Gap of a frustration-free condensate with 5 modes

N bosons with annihilators a, b, c, d, e have the Hamiltonian H/N, where H = B₁†B₁ + B₂†B₂ + B₃†B₃ + 2B₄†B₄ + B₅†B₅ + B₆†B₆ + B₇†B₇ and
B₁ = 2ac − b²
B₂ = ad − bc
B₃ = ae − bd
B₄ = ae − 2c²
B₅ = bd − 2c²
B₆ = be − 2cd
B₇ = ce − d²
Bound the least nonzero level Δ as N → ∞.

All bounds are rounded outwards (lower ones down, upper ones up). The percentage width comes from the printed bounds.

H is a sum of positive terms hᵢⱼ, one for each pair of particles. On monomials in the creation operators it acts by differentiation, and is an integer matrix. It conserves n(b) + 2n(c) + 3n(d) + 4n(e). Two particles: H = [[4,−4], [−2,2]] on ac,b²; H = [[1,−1], [−1,1]] on ad,bc; H = [[3,−1,−8], [−1,2,−4], [−4,−2,24]] on ae,bd,c²; H = [[1,−2], [−2,4]] on be,cd; H = [[1,−2], [−1,2]] on ce,d²; and H = 0 on any other pair. So a pair term has norm at most 25.692.

Upper bounds. A condensate φ on which every B vanishes has zero energy. Move one boson to an eigenvector of the weighted sum of ∇B∇Bᵀ/|φ|². That state is an eigenstate of H/N up to an error of order 1/√N, so each nonzero eigenvalue x is at least Δ. For example, by amplitudes a:b:c:d:e,
1:0:0:0:0 has [[0,0,0,0,0], [0,0,0,0,0], [0,0,4,0,0], [0,0,0,1,0], [0,0,0,0,3]], x²(x − 1)(x − 3)(x − 4) = 0, so Δ ≤ 1.
0:0:0:0:1 has [[3,0,0,0,0], [0,1,0,0,0], [0,0,1,0,0], [0,0,0,0,0], [0,0,0,0,0]], x²(x − 1)²(x − 3) = 0, so Δ ≤ 1.
32:16:4:2:1 has [[71,−266,448,48,96], [−266,1049,−2020,−72,−48], [448,−2020,5137,−740,−1084], [48,−72,−740,1616,−656], [96,−48,−1084,−656,3344]]/1301, so Δ ≤ 1.093.
2:2:1:1:1 has [[8,−10,−2,0,6], [−10,20,−20,0,0], [−2,−20,73,−10,−19], [0,0,−10,20,−10], [6,0,−19,−10,17]]/11, x²(11x − 30)(121x² − 1188x + 1940) = 0, so Δ ≤ (54 − 4√61)/11 ≤ 2.070.
1:2:2:4:8 has [[224,−56,−128,−12,24], [−56,116,−100,−18,12], [−128,−100,328,−50,−16], [−12,−18,−50,89,−26], [24,12,−16,−26,11]]/89, x²(704969x³ − 6083328x² + 15231727x − 11017500) = 0, so Δ ≤ 1.284.

Lower bounds. H² sums products of pair terms that coincide (≥ 0), share one particle (T) or are disjoint (R ≥ 0). If T + tR ≥ κH for n particles and some fixed t, averaging over the n-subsets of N particles gives T + tR(n − 3)/(N − 3) ≥ κH(N − 2)/(n − 2). For large N the left side is at most H², so Δ ≥ κ/(n − 2). For n = 3, κ is the least generalized eigenvalue away from the zero mode. On the classes of connected states on which H acts, leaving out repeated spectra:
a²c,ab²: H = [[8,−4], [−4,2]], T = [[32,−16], [−16,8]], κ = 4
a²d,abc,b³: H = [[2,−1,0], [−2,5,−12], [0,−2,6]], T = [[2,−5,12], [−10,25,−60], [4,−10,24]], κ(κ − 5) = 0, κ = 0
a²e,abd,ac²,b²c: H = [[6,−1,−8,0], [−2,3,−4,−2], [−8,−2,32,−4], [0,−1,−4,4]], T = [[18,−4,−88,34], [−8,6,−20,6], [−88,−10,448,−116], [34,3,−116,18]], 13κ³ − 189κ² − 397κ + 1881 = 0, κ = −3.767
abe,acd,b²d,bc²: H = [[4,−2,−2,−8], [−2,9,−4,−2], [−1,−2,6,−4], [−4,−1,−4,26]], T = [[7,−4,−2,−16], [−4,49,−24,−34], [−1,−12,24,−20], [−8,−17,−20,106]], 63κ³ − 754κ² + 2718κ − 2771 = 0, κ = 1.729
ace,ad²,b²e,bcd,c³: H = [[8,−2,−4,−1,−24], [−1,4,0,−1,0], [−2,0,4,−2,0], [−1,−2,−4,7,−12], [−4,0,0,−2,72]], T = [[102,−16,−20,32,−1272], [−8,10,8,−8,36], [−10,8,10,−10,72], [32,−16,−20,49,−636], [−212,12,24,−106,3456]], 50κ⁴ − 2853κ³ + 22464κ² − 52150κ + 20106 = 0, κ = 0.4781
ade,bce,bd²,c²d: H = [[4,−1,−2,−8], [−1,3,−2,−4], [−1,−1,6,−4], [−4,−2,−4,32]], T = [[7,13,−8,−64], [13,10,6,−104], [−4,3,24,−44], [−32,−52,−44,424]], 24κ³ − 400κ² + 675κ + 1723 = 0, κ = −1.363
ae²,bde,c²e,cd²: H = [[6,−1,−8,0], [−2,3,−4,−4], [−8,−2,26,−2], [0,−2,−2,10]], T = [[18,−4,−40,20], [−8,9,4,−24], [−40,2,130,−58], [20,−12,−58,66]], 28κ³ − 354κ² + 1079κ − 909 = 0, κ = 1.465
ce²,d²e: H = [[2,−2], [−2,2]], T = [[2,−2], [−2,2]], κ = 1
That proves nothing.
For n = 4, t = 1, κ is the least generalized eigenvalue away from the zero mode. On the worst classes of connected states on which H acts:
a³e,a²bd,a²c²,ab²c,b⁴: H = [[9,−1,−8,0,0], [−3,4,−4,−2,0], [−12,−2,40,−4,0], [0,−2,−8,8,−24], [0,0,0,−2,12]], T + R = [[54,−8,−176,34,0], [−24,14,−40,−4,48], [−264,−20,1024,−164,96], [102,−4,−328,108,−336], [0,4,16,−28,120]], 8κ⁴ − 305κ³ + 2300κ² + 3638κ − 36180 = 0, κ = −3.743
a²be,a²cd,ab²d,abc²,b³c: H = [[7,−2,−2,−8,0], [−2,14,−4,−2,0], [−2,−4,7,−4,−3], [−8,−2,−4,34,−12], [0,0,−1,−4,9]], T + R = [[32,−8,−10,−104,102], [−8,148,−48,−60,36], [−10,−48,48,−32,6], [−104,−60,−32,620,−432], [34,12,2,−144,90]], 320κ⁴ − 11209κ³ + 100680κ² − 124616κ − 742232 = 0, κ = −1.993
a²de,abce,abd²,ac²d,b³e,b²cd,bc³: H = [[8,−1,−2,−8,0,0,0], [−2,10,−2,−4,−12,−2,−24], [−2,−1,8,−4,0,−2,0], [−8,−2,−4,41,0,−4,−3], [0,−2,0,0,9,−2,0], [0,−1,−2,−4,−6,12,−12], [0,−4,0,−1,0,−4,75]], T + R = [[46,2,−20,−168,12,38,48], [4,158,−6,−128,−144,74,−1368], [−20,−3,54,−72,24,−18,60], [−168,−64,−72,1082,48,−164,−246], [4,−24,8,16,66,−28,72], [38,37,−18,−164,−84,164,−720], [16,−228,20,−82,72,−240,3918]], κ = −1.025
That proves nothing.

Lower bounds on Δ as n grows. Knabe's version uses only the n-particle gap ε and the pair term's norm, and the other columns are κ/(n − 2):
n | largest matrix | gap ε of H ≥ | Knabe (ε − 25.692)/(n − 2) | t = 0 | t = 1 | t = 100 | seconds
3 | 5 | 2.468 | none | fails (≈ −3.8) | fails (≈ −3.8) | fails (≈ −3.8) | 0.04
4 | 8 | 3.255 | none | fails (≈ −2.0) | fails (≈ −1.9) | fails (≈ −1.4) | 0.05
5 | 12 | 4.134 | none | fails (≈ −1.2) | fails (≈ −0.99) | fails (≈ −0.39) | 0.07
7 | 24 | 6 | none | fails (≈ −0.57) | fails (≈ −0.32) | 0.119 | 0.1
10 | 55 | 7.821 | none | fails (≈ −0.054) | 0.207 | 0.455 | 0.4
15 | 150 | 11.27 | none | 0.328 | 0.542 | 0.548 | 2

So 0.548 ≤ Δ ≤ 1, a width of 45% of the upper bound. A worst state (uncertified) at n = 15, t = 100 has mean composition ≈0:5:<1:5:90%, against 0:0:0:0:100% for the nearest tied best condensate above.